Rydberg blockade on a king's graph with vacancies (8 atoms), at detuning Δ = 0

8 atoms sit on a square grid of spacing 1 (dots are empty):
  1  2  3  .  .
  .  4  5  6  .
  .  7  .  .  8
A radius of 1.6 blockades 13 pairs: 1–2, 1–4, 2–3, 2–4, 2–5, 3–4, 3–5, 3–6, 4–5, 4–7, 5–6, 5–7, 6–8. No such pair may be doubly excited. In units of half the Rabi frequency, H = −Σ σˣᵢ − Δk on the allowed configurations, where k counts excited atoms and Δ = 0. Bound the lowest energy E₀.

Bounds, including those on Hψ/ψ, ⟨k⟩ and the cliques' levels, are rounded outwards (lower ones down, upper ones up). Widths come from the printed bounds.

Keeping the blockade only inside the cliques {1}, {2,3,4,5}, {6,8}, {7} enlarges the space, which can only lower the energy. Each clique is then a superatom whose drive grows as √size, with lowest level −√4 = −2, −√2 > −1.415 and −√1 = −1, so E₀ ≥ −2 − 1.415 − 2×1 = −5.415.

Off-diagonal elements are ≤ 0, so E₀ ≥ min Hψ/ψ for any ψ > 0 (Barta). The N(k) configurations with k excitations leave at most F(k) atoms free to be excited. Take ψ = 0.71ᵏ. Then Hψ/ψ (last column) is lowest for an excited set that leaves the most free:
k | N | such a set | its free atoms | F | −k/0.71 − 0.71F ≥
0 | 1 | {} | {1…8} | 8 | −5.68
1 | 8 | {8} | {1…5,7} | 6 | −5.67
2 | 15 | {1,7} | {3,6,8} | 3 | −4.95
3 | 8 | {1,3,7} | {8} | 1 | −4.94
4 | 1 | {1,3,7,8} | {} | 0 | −5.64
So this ψ gives E₀ ≥ −5.68. From above, ψ = 0.65ᵏ weights the rows by N×0.4225ᵏ ≈ 1, 3.38, 2.68, 0.603, 0.0319. The unrounded weights give ⟨k⟩ ≥ 1.387, so E₀ ≤ −(2/0.65)⟨k⟩ ≤ −4.26.

Now let ψ be any function of k. Barta gives E₀ ≥ −5.25 if every ratio r(k) = ψ(k+1)/ψ(k) has F(k)r(k) ≤ 5.25 − k/r(k−1). Rounding each down:
  r(0) = 5.25/8 → 0.656
  r(1) = (5.25 − 1/0.656)/6 → 0.62
  r(2) = (5.25 − 2/0.62)/3 → 0.674
  r(3) = (5.25 − 3/0.674)/1 → 0.798
and finally 5.25 − 4/0.798 ≈ 0.24 ≥ 0. This is a tridiagonal eigenproblem with squared off-diagonals (k+1)F(k) = 8, 12, 9, 4. Rayleigh's upper bound replaces F(k) by its mean (k+1)N(k+1)/N(k), giving 8, 2²×15/8 ≈ 7.50, 3²×8/15 ≈ 4.80, 4²×1/8 ≈ 2.00.

Or each excited atom brings its own factor:
atoms | neighbours | factor | true occupation ≈
8 | 8: {6} | 0.82 | 0.38
1 | 1: {2,4} | 0.82 | 0.35
7 | 7: {4,5} | 0.87 | 0.38
6 | 6: {3,5,8} | 0.57 | 0.09
2 | 2: {1,3,4,5} | 0.48 | 0.09
3 | 3: {2,4,5,6} | 0.72 | 0.23
4 | 4: {1,2,3,5,7} | 0.31 | 0.02
5 | 5: {2,3,4,6,7} | 0.39 | 0.05
Of the 33 configurations, none is worse than the first of these three:
  {1,5,8} excited, none free: −2/0.82 − 1/0.39 ≥ −5.004
  {2,6,7} excited, none free: −1/0.48 − 1/0.57 − 1/0.87 ≥ −4.988
  {4,6} excited, none free: −1/0.31 − 1/0.57 ≥ −4.981
So E₀ ≥ −5.004, against −5.68 with one factor.

Barta's and Rayleigh's bounds, each optimized separately, with parameters counted after symmetry and widths relative to the 4.5082 that driving provably gains:
  ψ(k), from the two tridiagonal eigenvalues (4 parameters): [−5.2408, −4.3082], 21%
  a factor per excited atom (8 parameters): [−4.9820, −4.4951], 11%
  × a function of k (11 parameters): [−4.7018, −4.5009], 4.5%
  × a factor per free atom (16 parameters): [−4.5484, −4.5076], 0.91%
  × pair factors at distance 2 in the blockade graph (23 parameters): [−4.5257, −4.5078], 0.40%
  eigenvector (all 33 configurations): [−4.5083, −4.5082]

Eigenvectors also give E₀ ≥ −4.1373 at Δ = −0.25 and −4.9343 at 0.25. By concavity in Δ, the ground state's ⟨k⟩ lies between 4(4.5082 − 4.1373) = 1.4836 and 4(4.9343 − 4.5082) = 1.7044.